Density-matrix bounds for trans-diphosphene (HPPH) as its P–H bonds stretch, (10e, 9o)

The model geometry is planar C2h, with these bond lengths in Å: P1–P2 2.03; P1–H1, P2–H2 1.44. Angle: H1–P1–P2 94°. Dihedral: H1–P1–P2–H2 180°. From there P1–H1 and P2–H2 are set to r = 1.2, 1.44, 1.7, 2.1, 2.4, 2.9 and 3.6 Å, the pieces moving rigidly. At each point H is the Coulomb Hamiltonian of 10 electrons in the 9 natural orbitals of a ¹Ag CASSCF/def2-SVP solution, with 11 inner orbitals (5 ag, 1 bg, 1 au, 4 bu) kept full. This finite model is defined by its integrals in double precision, and its lower bounds say nothing about the continuum.

Orbitals at 1.44 Å (C2h labels; main atomic weights):
1 (bu): mixed; P 3s 69%, P 3p 25%
2 (bu): mixed; P 3p 55%, H 1s 41%
3 (ag): σ(P1–P2); P 3p 82%, H 1s 15%
4 (ag): σ(P–H, P–P); P 3p 59%, H 1s 39%
5 (au): π(P1–P2); P 3p 99%
6 (bg): π*(P1–P2); P 3p 100%
7 (bu): σ*(P–H, P–P); P 3p 71%, H 1s 28%
8 (bu): σ*(P–H, P–P); P 3p 45%, H 1s 28%
9 (ag): mixed; P 3p 51%, H 1s 41%

E(r) is H's lowest singlet eigenvalue, in millihartree (mEh) from −682.391 hartree. The correlation energy will mean its depth below the restricted Hartree–Fock solution of H that is reached from Φ, the closed-shell determinant of these orbitals with most weight in that state. How do the lower bounds hold up along this path, and do MP2 or coupled cluster fall below them?

Energy bounds are rounded outwards (lower ones down, upper ones up), and MP2, CCSD and CCSD(T) energies towards E. The bounds' gaps, and the percentages that follow, come from the printed numbers.

⟨H⟩ is linear in the one- and two-electron density matrices (the moments), so its minimum under conditions that every state obeys is a lower bound, here certified in interval arithmetic. The minimizing moments are called the optimum. With annihilators a, occupations n = a†a and their total N, ⟨B†B⟩ ≥ 0 for any linear combination B of monomials aa (D), a†a† (Q) or a†a (G). For aaa (T1) or a†aa (T2), the three-electron terms cancel in ⟨B†B + BB†⟩ ≥ 0. The moments are spin-invariant, and obey the sum rules ⟨X(N − 10)⟩ = ⟨XS_z⟩ = 0 for X = 1 or a†a.

Full CI gives the trial state Ψ (¹Ag), which is numerically exact, so the gaps below are the lower bounds' own slack.
r | natural occupations | weight of Φ | correlation energy | E ≤
1.2 Å | 2.00 1.98 1.98 1.96 1.89 0.12 0.04 0.02 0.01 | 0.91 | 80.3 | −25.519
1.44 Å | 1.99 1.98 1.97 1.97 1.89 0.11 0.03 0.03 0.02 | 0.91 | 86.4 | −86.896
1.7 Å | 1.99 1.97 1.96 1.94 1.89 0.11 0.06 0.05 0.03 | 0.88 | 102 | −58.791
2.1 Å | 1.99 1.97 1.90 1.89 1.79 0.21 0.12 0.10 0.03 | 0.79 | 140 | 17.525
2.4 Å | 1.99 1.97 1.88 1.85 1.51 0.49 0.15 0.12 0.03 | 0.64 | 186 | 55.477
2.9 Å | 1.99 1.97 1.88 1.88 1.09 0.91 0.13 0.12 0.04 | 0.47 | 298 | 65.902
3.6 Å | 1.99 1.97 1.88 1.88 1.01 0.99 0.12 0.12 0.04 | 0.44 | 371 | 62.577

Lower bounds, with each gap as a share of the correlation energy:
r | DQ | DQG | DQG+T1 | DQG+T1+T2
1.2 Å | −447 (525%) | −46.0 (26%) | −34.30 (11%) | −26.171 (0.81%)
1.44 Å | −671 (676%) | −100.63 (16%) | −92.11 (6.0%) | −87.226 (0.38%)
1.7 Å | −808 (735%) | −74.22 (15%) | −65.22 (6.3%) | −59.278 (0.48%)
2.1 Å | −846 (617%) | −3.1 (15%) | 8.15 (6.7%) | 16.458 (0.76%)
2.4 Å | −834 (478%) | 32.5 (12%) | 44.68 (5.8%) | 53.749 (0.93%)
2.9 Å | −794 (289%) | 51.69 (4.8%) | 58.16 (2.6%) | 64.520 (0.46%)
3.6 Å | −744 (217%) | 52.92 (2.6%) | 56.98 (1.5%) | 61.429 (0.31%)
mean seconds | 0.1 | 0.2 | 0.5 | 3.9

Next is the DQG optimum, uncertified. An eigenvalue is the least value of a condition's mean square over B with coefficients of norm 1 (– if above −10⁻⁵).
r | DQG gap | largest difference from Ψ's occupations | T1 eigenvalue | T2 eigenvalue | gap closed by T1
1.2 Å | 20.481 | 0.021 | −0.010 | −0.016 | 57%
1.44 Å | 13.734 | 0.026 | −0.0094 | −0.013 | 62%
1.7 Å | 15.429 | 0.029 | −0.012 | −0.016 | 58%
2.1 Å | 20.625 | 0.036 | −0.019 | −0.028 | 55%
2.4 Å | 22.977 | 0.034 | −0.022 | −0.034 | 53%
2.9 Å | 14.212 | 0.039 | −0.020 | −0.033 | 46%
3.6 Å | 9.657 | 0.025 | −0.017 | −0.026 | 42%

At 1.44 Å, Ψ has the leading weights |222220000⟩ 0.905, |222202000⟩ 0.043, |212120101⟩ 0.0052 (digits are occupations of that point's natural orbitals, in order). The DQG optimum violates T2, for example on orbitals 1 [mixed], 4 [σ(P–H, P–P)], 7 [σ*(P–H, P–P)] and 9 [mixed]. Take B₁ = a†₇↓a₄↓a₁↑ and B₂ = a†₁↓a₉↓a₁↑ (braces are anticommutators).
rounded mean of | Ψ | DQG
{B₁†, B₁} = n₁↑n₄↓(1−n₇↓) + (1−n₁↑)(1−n₄↓)n₇↓ = n₇↓ + n₁↑n₄↓ − n₁↑n₇↓ − n₄↓n₇↓ | 0.9723 | 0.9774
{B₂†, B₂} = n₁↑(1−n₁↓)n₉↓ + (1−n₁↑)n₁↓(1−n₉↓) | 0.0006 | −0.0002
{B₁†, B₂} = −[n₁↑ + (1−n₁↑)]a†₁↓a†₄↓a₉↓a₇↓ = −a†₁↓a†₄↓a₉↓a₇↓ | 0.0082 | 0.0284
The last column's −0.0002 for B₂ is already impossible, and the cross term makes it worse. For B = B₁ − 21B₂, ⟨B†B + BB†⟩ = 0.9774 − 441×0.0002 − 42×0.0284 = −0.3036, against 0.8925 in Ψ. Alone, this 2×2 block gives E ≥ −100.53, closing 0.7% of the gap.

That optimum also violates T1, for example on orbitals 2 [mixed], 3 [σ(P1–P2)], 4 [σ(P–H, P–P)], 8 [σ*(P–H, P–P)] and 9 [mixed]. Take B₁ = a₉↑a₄↑a₃↑ and B₂ = a₈↑a₄↑a₂↑.
rounded mean of | Ψ | DQG
{B₁†, B₁} = n₃↑n₄↑n₉↑ + (1−n₃↑)(1−n₄↑)(1−n₉↑) = 1 − n₃↑ − n₄↑ − n₉↑ + n₃↑n₄↑ + n₃↑n₉↑ + n₄↑n₉↑ | 0.0061 | 0.0046
{B₂†, B₂} = n₂↑n₄↑n₈↑ + (1−n₂↑)(1−n₄↑)(1−n₈↑) | 0.0066 | 0.0035
{B₁†, B₂} = [n₄↑ + (1−n₄↑)]a†₃↑a†₉↑a₈↑a₂↑ = a†₃↑a†₉↑a₈↑a₂↑ | 0.0045 | 0.0059
In the last column the cross term's size exceeds the Cauchy–Schwarz limit √(0.0046×0.0035) = 0.0040. For B = B₁ − B₂, ⟨B†B + BB†⟩ = 0.0046 + 0.0035 − 2×0.0059 = −0.0037, against 0.0037 in Ψ. Alone, this 2×2 block gives E ≥ −100.56, closing 0.5% of the gap.

At 2.4 Å, where the DQG gap is largest in mEh, Ψ has the leading weights |222220000⟩ 0.638, |222202000⟩ 0.176, |222111100⟩ 0.073. The DQG optimum violates T1, for example on orbitals 4 [mixed], 5 [σ(P–H)] and 7 [mixed]. Take B₁ = a₇↑a₅↓a₅↑ and B₂ = a₇↑a₄↓a₄↑.
rounded mean of | Ψ | DQG
{B₁†, B₁} = n₅↑n₅↓n₇↑ + (1−n₅↑)(1−n₅↓)(1−n₇↑) = 1 − n₅↑ − n₅↓ − n₇↑ + n₅↑n₅↓ + n₅↑n₇↑ + n₅↓n₇↑ | 0.209 | 0.186
{B₂†, B₂} = n₄↑n₄↓n₇↑ + (1−n₄↑)(1−n₄↓)(1−n₇↑) | 0.007 | 0.002
{B₁†, B₂} = [n₇↑ + (1−n₇↑)]a†₅↑a†₅↓a₄↓a₄↑ = a†₅↑a†₅↓a₄↓a₄↑ | 0.024 | 0.047
In the last column the cross term's size exceeds the Cauchy–Schwarz limit √(0.186×0.002) = 0.019. For B = B₁ − 3B₂, ⟨B†B + BB†⟩ = 0.186 + 9×0.002 − 6×0.047 = −0.078, against 0.128 in Ψ. Alone, this 2×2 block gives E ≥ 32.7, closing 0.9% of the gap.

That optimum also violates T2, for example on orbitals 4 [mixed], 6 [σ*(P–H)] and 7 [mixed]. Take B₁ = a†₇↓a₆↑a₄↑ and B₂ = a†₆↓a₇↑a₄↑.
rounded mean of | Ψ | DQG
{B₁†, B₁} = n₄↑n₆↑(1−n₇↓) + (1−n₄↑)(1−n₆↑)n₇↓ = n₇↓ + n₄↑n₆↑ − n₄↑n₇↓ − n₆↑n₇↓ | 0.204 | 0.180
{B₂†, B₂} = n₄↑(1−n₆↓)n₇↑ + (1−n₄↑)n₆↓(1−n₇↑) | 0.008 | 0.001
{B₁†, B₂} = −[n₄↑ + (1−n₄↑)]a†₆↑a†₆↓a₇↓a₇↑ = −a†₆↑a†₆↓a₇↓a₇↑ | −0.021 | −0.041
In the last column the cross term's size exceeds the Cauchy–Schwarz limit √(0.180×0.001) = 0.013. For B = B₁ + 3B₂, ⟨B†B + BB†⟩ = 0.180 + 9×0.001 − 6×0.041 = −0.057, against 0.150 in Ψ. Alone, this 2×2 block gains next to nothing.

At 3.6 Å, Ψ has the leading weights |222220000⟩ 0.440, |222202000⟩ 0.429, |222020200⟩ 0.016. The DQG optimum violates T2, for example on orbitals 1 [mainly s], 2 [σ(P1–P2)] and 7 [π*(P1–P2)]. Take B₁ = a†₂↓a₇↓a₁↑ and B₂ = a†₂↑a₇↑a₁↑.
rounded mean of | Ψ | DQG
{B₁†, B₁} = n₁↑(1−n₂↓)n₇↓ + (1−n₁↑)n₂↓(1−n₇↓) = n₂↓ − n₁↑n₂↓ + n₁↑n₇↓ − n₂↓n₇↓ | 0.007 | −0.002
{B₂†, B₂} = n₁↑(1−n₂↑)n₇↑ + (1−n₁↑)n₂↑(1−n₇↑) | 0.007 | −0.002
{B₁†, B₂} = −[n₁↑ + (1−n₁↑)]a†₂↑a†₇↓a₇↑a₂↓ = −a†₂↑a†₇↓a₇↑a₂↓ | −0.002 | −0.004
The last column's −0.002 for B₁ is already impossible, and the cross term makes it worse. For B = B₁ + B₂, ⟨B†B + BB†⟩ = −0.002 − 0.002 − 2×0.004 = −0.012, against 0.010 in Ψ. Alone, this 2×2 block, the better of two tried, gives E ≥ 53.06, closing 1.4% of the gap.

MP2, CCSD (iterated from the CISD amplitudes) and CCSD(T) are floating-point values for the same H, on the restricted Hartree–Fock solution that Φ relaxes to. A value below a lower bound is marked with the first rung that shows it. Unmarked values lie above E.
r | HOMO–LUMO gap (hartree) | MP2 | CCSD | CCSD(T)
1.2 Å | 0.40 | −6.7 | −24.00 | −24.92
1.44 Å | 0.40 | −62.9 | −86.34 | −86.53
1.7 Å | 0.41 | −28.2 | −57.96 | −58.33
2.1 Å | 0.39 | 66.4 | 19.7 | 18.19
2.4 Å | 0.30 | 128.6 | 57.47 | 52.8 < DQG+T1+T2
2.9 Å | 0.17 | 174.8 | 61.5 < DQG+T1+T2 | 48.4 < DQG
3.6 Å | 0.08 | −48.1 < DQG | 65.0 | 55.3 < DQG+T1
CCSD(T) is below this H's exact energy at 2.4 Å, 2.9 Å and 3.6 Å, at 2.9 Å by at least 64.520 − 48.4 = 16.12 mEh (5.4% of the correlation energy). CCSD is below this H's exact energy at 2.9 Å, by at least 64.520 − 61.5 = 3.02 mEh (1.0% of the correlation energy). MP2 is below this H's exact energy at 3.6 Å, by at least 61.429 − (−48.1) = 109.529 mEh (30% of the correlation energy).

One point's lower bound and another's upper bound enclose E(3.6 Å) − E(1.44 Å), which the trial energies put at 149.473.
conditions | at least | at most | width over that
DQG | 52.92 − (−86.896) = 139.816 | 62.577 − (−100.63) = 163.207 | 16%
DQG+T1 | 56.98 − (−86.896) = 143.876 | 62.577 − (−92.11) = 154.687 | 7.2%
DQG+T1+T2 | 61.429 − (−86.896) = 148.325 | 62.577 − (−87.226) = 149.803 | 0.99%
DQG proves that 1.44 Å is the lowest of these points in this orbital space, whereas DQ cannot rule out 1.2 Å, 1.7 Å, 2.1 Å, 2.4 Å, 2.9 Å or 3.6 Å.